The saturation field of the Hubbard model on a two-dimensional net with triangles and two sites per cell

Spin-½ electrons move on an infinite two-dimensional lattice with sites A and B in each cell. Each cell's bonds, with the far end's cell offset in brackets, are of two types:
  α: A–B, B–A(1,0), B–A(0,1), B–A(1,1)
  β: A–A(1,0)
Coordination numbers are 6 for A, and 4 for B.

  H = −Σ_bonds t T_ij + Σ_sites U d_i,

with T_ij = Σ_σ (c†_iσ c_jσ + h.c.), n_i = n_i↑ + n_i↓ and d_i = n_i↑ n_i↓. Here t = 1 and U = 8. There is n = 1 electron per site. A field adds −ω times the total Sᶻ. What is the least ω = ω_c at which the state with all spins up is a ground state?

Bounds are rounded outwards (lower ones down, upper ones up), and Lanczos's values of Δ up. Percentages come from the printed bounds.

A lower bound on ω_c. The polarized state cannot hop, and is an eigenstate of H with energy 0 per site. If one flipped spin changes H by Δ, a dilute gas of them wins for ω < −Δ. Apply S⁻_A − S⁻_B, summed over the cells R with phase exp(ik·R) at k = (0, 0). Lanczos's recursion from this state has the diagonal elements 0, 8, 8, 8, 8 and squared couplings 16, 22, 15, 679/33. Two vectors give Δ = 4 − √(16 + 16) ≤ −1.6568, and further ones −2.0388, −2.1147 and −2.1380.
A larger basis has every configuration, up to translation, that H reaches in a few steps from a flip within one site. With 120 of them, the lowest Δ is about −2.142 at k = (0, 0), −1.824 at (0, π/2), −1.059 at (0, π), −1.799 at (2π/3, 2π/3), −1.972 at (π, 0), −1.942 at (π, π/2) and −1.912 at (π, π). At k = (0, 0) the proved bounds are:
steps | configurations | ω_c is at least
1 | 12 | 1.7350
2 | 36 | 2.0785
3 | 72 | 2.1310
4 | 120 | 2.1419
6 | 252 | 2.1448
9 | 540 | 2.1450
Going on to 792 configurations adds nothing at this precision.
The flip can also fall apart. A hole at k = (0, 0) changes H by at most −3.1231, and a distant down electron at k = (0, 0) by at most 2.8769, so ω_c ≥ 0.2462, which is no better.

An upper bound. Spread the terms of one cell of H − ωSᶻ − μ Σ n_i over equivalent places in a cluster operator h, or in several (I, II, …). The whole is then a positive sum of symmetric copies of these, so if all spins up is lowest in each, it is an exact ground state. The table has the least ω for which this was proved, with each type of term's total shared equally and with the shares optimized. In equal sharing, each of several clusters counts once for every symmetric copy that it has per cell. Sites are named by position, so B10 is site B of cell (1,0).
row | sites | bonds | equal weights | optimized | excess over 2.145 | seconds
(a) | A00 A10; A00 B00 | 1β; 1α | 8.650 | 6.955 | 224% | <0.1
(b) | A00 B00 A10 | 2α 1β | 4.131 | 4.131 | 93% | <0.1
(c) | B00 A01 B01 A11 | 4α 1β | 3.708 | 3.708 | 73% | <0.1
(d) | A00 B00 A01 A10 | 3α 1β | 4.539 | 3.684 | 72% | 0.1
(e) | A00 B00 A01 A10 A11 | 4α 2β | 3.262 | 3.262 | 52% | 0.1
(f) | A00 B00 A01 A10 B10 A11 | 6α 2β | 4.125 | 3.100 | 45% | 0.6
(g) | B00 A01 B01 B10 A11 B11 A21 | 8α 2β | 4.088 | 3.039 | 42% | 2

Row (a), with sites numbered from 1 as listed, has bonds β 12 in I and α 12 in II. At ω = 6.96 and μ = 2.668, take
  h on I = −T_12 + 4.584(d_1 + d_2)/2 − 2.292(n_1 + n_2)/2 − 2.32(Sᶻ_1 + Sᶻ_2)/2.
  h on II = −4 T_12 + 3.416 d_1 + 8 d_2 − 0.376 n_1 − 2.668 n_2 − 4.64 Sᶻ_1 − 6.96 Sᶻ_2.
All spins up has −3.452 and −8.844. With Sᶻ lower by ½, 1, 3/2, … the lowest levels exceed that by about 0.73, 0.0009, 1.89, 2.32 on I; 0.07, 0.004, 6.18, 11.60 on II. So ω_c ≤ 6.96. The table's 6.955 has a separate certificate, not shown, with less rounded coefficients.

Row (b) has bonds α 12 23, β 13. At ω = 4.14 and μ = 4.942, take
  h = −4(T_12 + T_23)/2 − T_13 + 8(d_1 + d_3)/2 + 8 d_2 − 4.942(n_1 + n_3)/2 − 4.942 n_2 − 4.14(Sᶻ_1 + Sᶻ_3)/2 − 4.14 Sᶻ_2.
All spins up has −14.024. The levels exceed that by about 0.003, 0.007, 1.59, 1.74, 5.60, 8.28. So ω_c ≤ 4.14. The table's 4.131 has a separate certificate.

Row (e) has bonds α 12 23 24 25, β 14 35. At ω = 3.27 and μ = 4.508, take
  h = −4(T_12 + T_23 + T_24 + T_25)/4 − (T_14 + T_35)/2 + 8(d_1 + d_3 + d_4 + d_5)/4 + 8 d_2 − 4.508(n_1 + n_3 + n_4 + n_5)/4 − 4.508 n_2 − 3.27(Sᶻ_1 + Sᶻ_3 + Sᶻ_4 + Sᶻ_5)/4 − 3.27 Sᶻ_2.
All spins up has −12.286. The levels exceed that by about 0.001, 0.003, 0.35, 0.17, 0.73, 0.93, 1.80, 1.94, 5.24, 6.54. So ω_c ≤ 3.27. The table's 3.262 has a separate certificate.

Row (f) has bonds α 12 23 24 26 45 56, β 14 36. At ω = 3.1 and μ = 3.454, take
  h = −1.714(T_12 + T_23)/2 − 1.962(T_24 + T_26)/2 − 0.324(T_45 + T_56)/2 − (T_14 + T_36)/2 + 2.864(d_1 + d_3)/2 + 5.136(d_4 + d_6)/2 + 8.051 d_2 − 0.051 d_5 − 1.085(n_1 + n_3)/2 − 2.369(n_4 + n_6)/2 − 3.438 n_2 − 0.016 n_5 − 1.367(Sᶻ_1 + Sᶻ_3)/2 − 1.733(Sᶻ_4 + Sᶻ_6)/2 − 2.847 Sᶻ_2 − 0.253 Sᶻ_5.
All spins up has −10.008. The levels exceed that by about 0.0001, 0.00006, 0.04, 0.10, 0.18, 0.25, 0.63, 1.15, 1.86, 2.15, 5.52, 6.20. So ω_c ≤ 3.1.

Row (g) is best, and equal weights reach only 3.262. Result: 2.145 ≤ ω_c ≤ 3.039. So no larger complex can lie more than 0.894 per flip below the best of the trial states. The upper bound comes from row (g), by a separate certificate that is not shown.